The best order of 8 unequal ions in a quartic well

8 classical particles move on the x axis: 4 of kind A (charge q = 3, trap energy 0.75x⁴), 3 of kind B (charge q = 4, trap energy x⁴) and 1 of kind C (charge q = 6, trap energy 1.5x⁴). A pair at distance r adds qq′/r. Find the order in the ground state, and enclose its energy E₀.

Bounds, including the cost of other orders, are rounded outwards (lower ones down, upper ones up), and the closest rival's energy down and its slack up. Percentages come from the printed bounds.

In a fixed order each pair energy is convex in x′ − x, so it lies above its tangent at trial positions, a constant force qq′/r². The particles then decouple. With G the net force on one from the others, minimizing qx⁴/4 − Gx gives E ≥ E_trial − Σ [qx⁴/4 − Gx + ¾(G⁴/q)^(1/3)] for that whole order. Take ABBAABCA at −2.4018, −1.7521, −1.0712, −0.4328, 0.1585, 0.8123, 1.6186, 2.3839. For each later particle, a row gives the distance, the pair energy and the force on that particle.
A₁ | 0.6497, 18.470063, 28.4286 | 1.3306, 9.018488, 6.7778 | 1.969, 4.570848, 2.3214 | 2.5603, 3.515213, 1.373 | 3.2141, 3.733549, 1.1616 | 4.0204, 4.477166, 1.1136 | 4.7857, 1.880603, 0.393
B₂ | 0.6809, 23.498311, 34.5107 | 1.3193, 9.095733, 6.8944 | 1.9106, 6.28075, 3.2873 | 2.5644, 6.239276, 2.433 | 3.3707, 7.120183, 2.1124 | 4.136, 2.901354, 0.7015
B₃ | 0.6384, 18.796992, 29.4439 | 1.2297, 9.758478, 7.9357 | 1.8835, 8.494823, 4.5101 | 2.6898, 8.922596, 3.3172 | 3.4551, 3.473127, 1.0052
A₄ | 0.5913, 15.2207, 25.7411 | 1.2451, 9.63778, 7.7406 | 2.0514, 8.774495, 4.2773 | 2.8167, 3.195228, 1.1344
A₅ | 0.6538, 18.354237, 28.0732 | 1.4601, 12.327923, 8.4432 | 2.2254, 4.044217, 1.8173
B₆ | 0.8063, 29.765596, 36.9163 | 1.5716, 7.635531, 4.8584
C₇ | 0.7653, 23.520188, 30.7333
particle | G | qx³ | slack
A₁ | −41.569 | −41.5654 | 1.3×10⁻⁷
B₂ | −21.5107 | −21.5148 | 2.2×10⁻⁷
B₃ | −4.9236 | −4.9167 | 1.7×10⁻⁶
A₄ | −0.2337 | −0.2432 | 2.7×10⁻⁵
A₅ | 0.0034 | 0.0119 | 0.00020
B₆ | 2.1438 | 2.1439 | 9.7×10⁻¹⁰
C₇ | 25.4467 | 25.4431 | 1.4×10⁻⁷
A₈ | 40.6431 | 40.643 | 1.9×10⁻¹⁰
The rows' pair energies sum to 45.66593 + 55.135607 + 49.446016 + 36.828203 + 34.726377 + 37.401127 + 23.520188, and the trap adds 70.678528. The minimum for ABBAABCA is therefore in [353.40174, 353.40198].

trial for ABBAABCA | lower | upper | gap/E₀
equal spacing 0.7 from −2.55, matched to the equilibrium | 298 | 357 | 17%
equilibrium rounded to 0.1 | 336 | 355 | 5.4%
equilibrium rounded to 0.01 | 353.22 | 353.41 | 0.054%
equilibrium rounded to 0.001 | 353.3969 | 353.4021 | 0.0015%

The closest rival, ABBBAACA, taken at −2.4024, −1.7524, −1.0689, −0.3613, 0.2953, 0.884, 1.6188, 2.3829, has the unbalanced forces −0.011, 0.01, 0.003, 0.005, −0.007, −0.003, −0.0003, 0.004, so it can't go below its energy less its slack, 353.4183 − 0.0001 = 353.4182. Certifying all 140 orders (up to reflection) at their equilibria, in interval arithmetic, took 0.3 s. The table has the lowest 14 and the highest two.
rank | order | spacings | E, at least
1 | ABBAABCA | 0.65, 0.68, 0.64, 0.59, 0.65, 0.81, 0.77 | 353.40197
2 | ABBBAACA | 0.65, 0.68, 0.71, 0.66, 0.59, 0.73, 0.76 | 353.4183
3 | ABBABACA | 0.65, 0.68, 0.64, 0.66, 0.65, 0.74, 0.76 | 353.4190
4 | ABABABCA | 0.65, 0.62, 0.63, 0.66, 0.66, 0.81, 0.77 | 353.562
5 | ABABBACA | 0.65, 0.62, 0.64, 0.72, 0.66, 0.74, 0.76 | 353.620
6 | AABBABCA | 0.58, 0.62, 0.70, 0.66, 0.66, 0.81, 0.77 | 353.624
7 | AABBBACA | 0.58, 0.62, 0.70, 0.73, 0.66, 0.74, 0.77 | 353.688
8 | ABAABBCA | 0.65, 0.61, 0.57, 0.65, 0.72, 0.81, 0.77 | 353.711
9 | AABABBCA | 0.58, 0.61, 0.63, 0.66, 0.73, 0.81, 0.77 | 353.732
10 | ABBAACBA | 0.65, 0.68, 0.64, 0.60, 0.77, 0.80, 0.66 | 353.736
11 | AACABBBA | 0.59, 0.73, 0.76, 0.67, 0.71, 0.69, 0.65 | 353.744
12 | ACAAABBB | 0.76, 0.73, 0.58, 0.59, 0.64, 0.68, 0.70 | 353.767
13 | ABBAAACB | 0.65, 0.68, 0.64, 0.59, 0.59, 0.74, 0.82 | 353.832
14 | AACBABBA | 0.59, 0.73, 0.83, 0.67, 0.65, 0.68, 0.65 | 353.849
139 | BAAACBAB | 0.63, 0.56, 0.58, 0.77, 0.83, 0.63, 0.64 | 355.71
140 | BAABCAAB | 0.63, 0.56, 0.64, 0.85, 0.75, 0.56, 0.63 | 355.78
The first equilibrium's energy is at most 353.40198. So 353.40197 ≤ E₀ ≤ 353.40198, and the ground state is ABBAABCA. Any inequivalent order costs at least 0.016 more, about 0.0045% of E₀.